Barta's bound for the Heisenberg model on a 16-site fragment of the simple cubic lattice

For 16 spins 1/2, H = Σ Sᵢ·Sⱼ over 23 bonds: 1–3, 2–6, 3–4, 3–7, 3–9, 4–5, 4–10, 5–6, 5–11, 6–8, 6–12, 7–13, 8–16, 9–10, 9–13, 10–11, 10–14, 11–12, 11–15, 12–16, 13–14, 14–15, 15–16. Bound the lowest energy E with total Sᶻ = 0, and the step from E to the lowest energy with Sᶻ = 1.

Bounds are rounded outwards (lower ones down, upper ones up) unless marked “about”. Errors and the step's range come from the printed bounds.

Rotating the sublattice {1,4,6,7,9,11,14,16} by π about z (Marshall) makes every exchange element −1/2, so E ≥ min Hψ/ψ for any ψ > 0 on the 12,870 configurations with 8 spins down. By Lieb–Mattis the ground state has spin (8 − 8)/2 = 0, so E is its energy. If a counts antiparallel bonds, ψ = 1 has Hψ/ψ = 5.75 − a. As a is at most 23 and averages 23×2×8×8/(16×15) = 184/15, −17.25 ≤ E ≤ −6.516.

Take ψ = tᵃ with t = 1.3. Exchanging an antiparallel bond's spins adds −½t^(the change in a) to the diagonal energy. The worst configuration at each a:
a | configurations | down spins of the worst | Hψ/ψ
23 | 2 | {2,3,5,8,10,12,13,15} | −5.75 − ½(4t⁻³ + 8t⁻⁴ + 10t⁻⁵ + t⁻⁶) ≥ −9.512
21 | 2 | {1,3,5,8,10,12,13,15} | −4.75 − ½(2t⁻² + 6t⁻³ + 6t⁻⁴ + 6t⁻⁵ + t⁻⁶) ≥ −8.670
20 | 12 | {1,4,6,7,8,9,11,14} | −4.25 − ½(t³ + 2t⁻¹ + t⁻² + 5t⁻³ + 4t⁻⁴ + 6t⁻⁵ + t⁻⁶) ≥ −9.164
19 | 50 | {2,3,4,8,10,12,13,15} | −3.75 − ½(t⁴ + 2t⁻¹ + 3t⁻² + 8t⁻³ + 5t⁻⁴) ≥ −9.531
18 | 106 | {2,3,5,8,10,11,13,15} | −3.25 − ½(t⁵ + 1 + 3t⁻¹ + 3t⁻² + 5t⁻³ + 3t⁻⁴ + 2t⁻⁵) ≥ −9.581
17 | 252 | {2,3,4,8,11,12,13,15} | −2.75 − ½(t² + 2t + 2 + 4t⁻¹ + 6t⁻² + 2t⁻³) ≥ −9.664
16 | 518 | {2,3,4,8,10,11,12,13} | −2.25 − ½(t³ + t² + 2t + 1 + 5t⁻¹ + 3t⁻² + 2t⁻³ + t⁻⁴) ≥ −9.435
15 | 1016 | {2,3,5,8,9,11,13,15} | −1.75 − ½(2t³ + t² + 4 + 6t⁻¹ + 2t⁻²) ≥ −9.692
14 | 1670 | {1,2,7,8,10,11,12,14} | −1.25 − ½(3t³ + 2t + 4 + 4t⁻¹ + t⁻²) ≥ −9.680
13 | 2172 | {1,4,6,8,10,12,13,14} | −0.75 − ½(t⁴ + t² + 8t + 3) ≥ −9.724
12 | 2348 | {1,5,6,7,9,10,11,12} | −0.25 − ½(t⁵ + t⁴ + t³ + 2t² + 2t + 1 + 3t⁻¹ + t⁻²) ≥ −9.573
11 | 2024 | {1,5,6,7,11,12,13,15} | 0.25 − ½(t⁶ + t⁴ + 4t² + 2t + 3) ≥ −9.772
10 | 1342 | {2,3,4,6,8,9,10,14} | 0.75 − ½(t⁶ + 2t³ + 4t² + 2t + 1) ≥ −9.041
9 | 816 | {1,2,6,8,9,10,13,14} | 1.25 − ½(2t⁴ + 6t³ + t) ≥ −8.848
8 | 352 | {1,2,4,5,10,11,14,15} | 1.75 − ½(2t⁵ + 2t⁴ + 2t³ + 2t) ≥ −8.317
7 | 130 | {1,3,4,5,9,10,11,12} | 2.25 − ½(2t⁵ + 2t⁴ + t³ + t² + t) ≥ −6.913
6 | 42 | {1…8} | 2.75 − ½(4t⁵ + 2t³) ≥ −6.873
5 | 14 | {2,3,4,7,9,10,13,14} | 3.25 − ½(t⁶ + 2t⁴ + 2t³) ≥ −4.217
3 | 2 | {1,3,4,7,9,10,13,14} | 4.25 − ½(t⁶ + 2t⁴) ≥ −1.020
So E ≥ −9.772. Raising t worsens the row a = 11, and lowering it a = 17. Numerically, those values of a hold 1.2% and 11% of the true state's weight.

For comparison, H is the sum of the stars of 1, 2, 3 and 4 bonds around {1,4,6,7,9,11,14,16}, with the minima −(1 + 2)/4, −(2 + 2)/4, −(3 + 2)/4 and −(4 + 2)/4, so E ≥ −0.75 − 1 − 4×1.25 − 2×1.5 = −9.75.

The eigenvector certifies −8.57350 ≤ E ≤ −8.57349. Barta's and Rayleigh's bounds, each optimized, with parameters counted after symmetry and errors relative to that upper end:
  tᵃ (1 parameter): −9.677 (13%) and −8.278 (3.4%)
  a factor per bond (13 parameters, 0.2 s): −9.379 (9.4%) and −8.356 (2.5%)
  + pairs at distance 2 (30 parameters, 0.5 s): −9.223 (7.6%) and −8.443 (1.5%)
  + all pairs (56 parameters, 2 s): −8.956 (4.5%) and −8.499 (0.87%)
Rayleigh's best t is about 1.386, and at its unrounded value Barta's bound is about −11.9.

With 7 spins down, such functions give [−8.87, −8.401]. So by them alone the singlet–triplet gap lies between −8.87 + 8.499 = −0.371 and −8.401 + 8.956 = 0.555, which doesn't even show its sign. That sector's eigenvector certifies [−8.45664, −8.45663], and the two eigenvectors narrow the difference to [0.11685, 0.11687].